Replacing an exponential by a rational function for a Gaussian well in two dimensions

(a) A particle in two dimensions has H = −∇² + V with V = r² − 20e^(−r²) (ħ²/2m = 1). E₀ is its lowest energy. Enclose E₀ using only rational arithmetic for the lower bound.
(b) E₀ is its lowest energy with angular momentum ℓ = 1. The rest is as in (a).

Bounds are rounded outwards (lower ones down, upper ones up). Gaps and percentages come from the rounded numbers as printed.

(a) The ground state has no node, so work among radial states. Here ∇²ψ = ψ″ + ψ′/r, with weight r.

For real W(r), integrating ‖ψ′ + Wψ‖² by parts gives H = A†A + U, with A = d/dr + W and U = V + div W − W², where div W = W′ + W/r (it is enough to treat ψ that vanish near r = 0). As A†A ≥ 0, E₀ ≥ inf U, and a number lies under U if the difference can be written with no negative term. Cutting the series of e^(r²) makes the well deeper, so V may be replaced by a rational function under it.

With V ≥ r² − 20/(1 + r²) and W = 15r/(2(r² + 2)),
  div W − W² = −15(15r² − 8)/(4(r² + 2)²)
  (r² + 1)(r² + 2)²(U + 101/8) = r⁸ + 141r⁶/8 − 41r⁴/8 − 5r²/4 + 1/2 = (r² − 1/3)²(r⁴ + 63r²/4 + 9/2) + 61r⁶/24 + 55r⁴/72 ≥ 0
so E₀ ≥ −101/8 = −12.625.

With V ≥ r² − 20/(1 + r² + r⁴/2) and W = 47r/(3(r² + 4)),
  div W − W² = −47(47r² − 24)/(9(r² + 4)²)
  (r² + 4)²(r⁴ + 2r² + 2)(U + 73/6) = r¹⁰ + 133r⁸/6 − 808r⁶/9 + 505r⁴/9 + 502r²/9 = r²(r² − 2)²(r⁴ + 157r²/6 + 62/9) + 4r²(r² − 21/8)² + 95r²/144 ≥ 0
so E₀ ≥ −73/6 > −12.167.

With V ≥ r² − 20/(1 + r² + r⁴/2 + r⁶/6) and W = 257r/(16(r² + 4)),
  div W − W² = −257(257r² − 128)/(256(r² + 4)²)
  (r² + 4)²(r⁶ + 3r⁴ + 6r² + 6)(U + 383/32) = r¹² + 735r¹⁰/32 − 20569r⁸/256 + 1805r⁶/256 + 10533r⁴/128 + 10557r²/128 = r⁴(r² − 9/4)²(r⁴ + 879r²/32 + 9779/256) + (10211/256)r²(r² − 7/5)² + 12049r⁴/20480 + 27511r²/6400 ≥ 0
so E₀ ≥ −383/32 > −11.969.

Upper bound. With the true V, ψ = e^(−ar²/2) has ⟨H⟩ = a + 1/a − 20(a/(a + 1)), least near a = 3.65. For a = 7/2, E₀ ≤ 7/2 + 2/7 − 20(7/9) = −1483/126 < −11.769.

So −11.969 ≤ E₀ ≤ −11.769, a gap of 5.5% of the kinetic energy (3.62). Numerically (uncertified) E₀ ≈ −11.7980. On the same scale the lower bounds −12.625, −12.167 and −11.969 miss it by 23%, 10% and 4.7%, and the upper by 0.80%.

(b) Writing ψ = re^(iθ)f(r) makes f a radial function in 4 dimensions, with ∇²f = f″ + 3f′/r and weight r³.

For real W(r), integrating ‖f′ + Wf‖² by parts gives H = A†A + U, with A = d/dr + W and U = V + div W − W², where div W = W′ + 3W/r (it is enough to treat f that vanish near r = 0).

With V ≥ r² − 20/(1 + r²) and W = 7r/(r² + 2),
  div W − W² = −7(5r² − 8)/(r² + 2)²
  (r² + 1)(r² + 2)²(U + 34/5) = r⁸ + 59r⁶/5 − 13r⁴ − 3r²/5 + 16/5 = (r² − 3/4)²(r⁴ + 133r²/10 + 431/80) + r⁴ + 217/1280 ≥ 0
so E₀ ≥ −34/5 = −6.8.

With V ≥ r² − 20/(1 + r² + r⁴/2) and W = 8r/(r² + 2),
  div W − W² = −16(3r² − 4)/(r² + 2)²
  (r² + 2)²(r⁴ + 2r² + 2)(U + 11/2) = r¹⁰ + 23r⁸/2 − r⁶ + 21r⁴ − 32r² + 12 = (r² − 2/3)²(r⁶ + 77r⁴/6 + 9r² + 27) + 20r⁶/3 + 8r⁴/27 ≥ 0
so E₀ ≥ −11/2 = −5.5.

With V ≥ r² − 20/(1 + r² + r⁴/2 + r⁶/6) and W = 8r/(r² + 2),
  div W − W² = −16(3r² − 4)/(r² + 2)²
  (r² + 2)²(r⁶ + 3r⁴ + 6r² + 6)(U + 53/10) = r¹² + 123r¹⁰/10 + 111r⁸/10 + 393r⁶/5 + 273r⁴/5 − 528r²/5 + 156/5 = (r² − 1/2)²(r⁸ + 133r⁶/10 + 483r⁴/20 + 384r²/5 + 624/5) + 181r⁶/8 + 9r⁴/16 ≥ 0
so E₀ ≥ −53/10 = −5.3.

Upper bound. With the true V, f = e^(−ar²/2) has ⟨H⟩ = 2a + 2/a − 20(a/(a + 1))², least near a = 3.11. For a = 3, E₀ ≤ 6 + 2/3 − 20(3/4)² = −55/12 < −4.58.

So −5.30 ≤ E₀ ≤ −4.58, a gap of 12% of the kinetic energy (6.11). Numerically (uncertified) E₀ ≈ −4.665. On the same scale the lower bounds −6.80, −5.50 and −5.30 miss it by 35%, 14% and 10%, and the upper by 1.4%.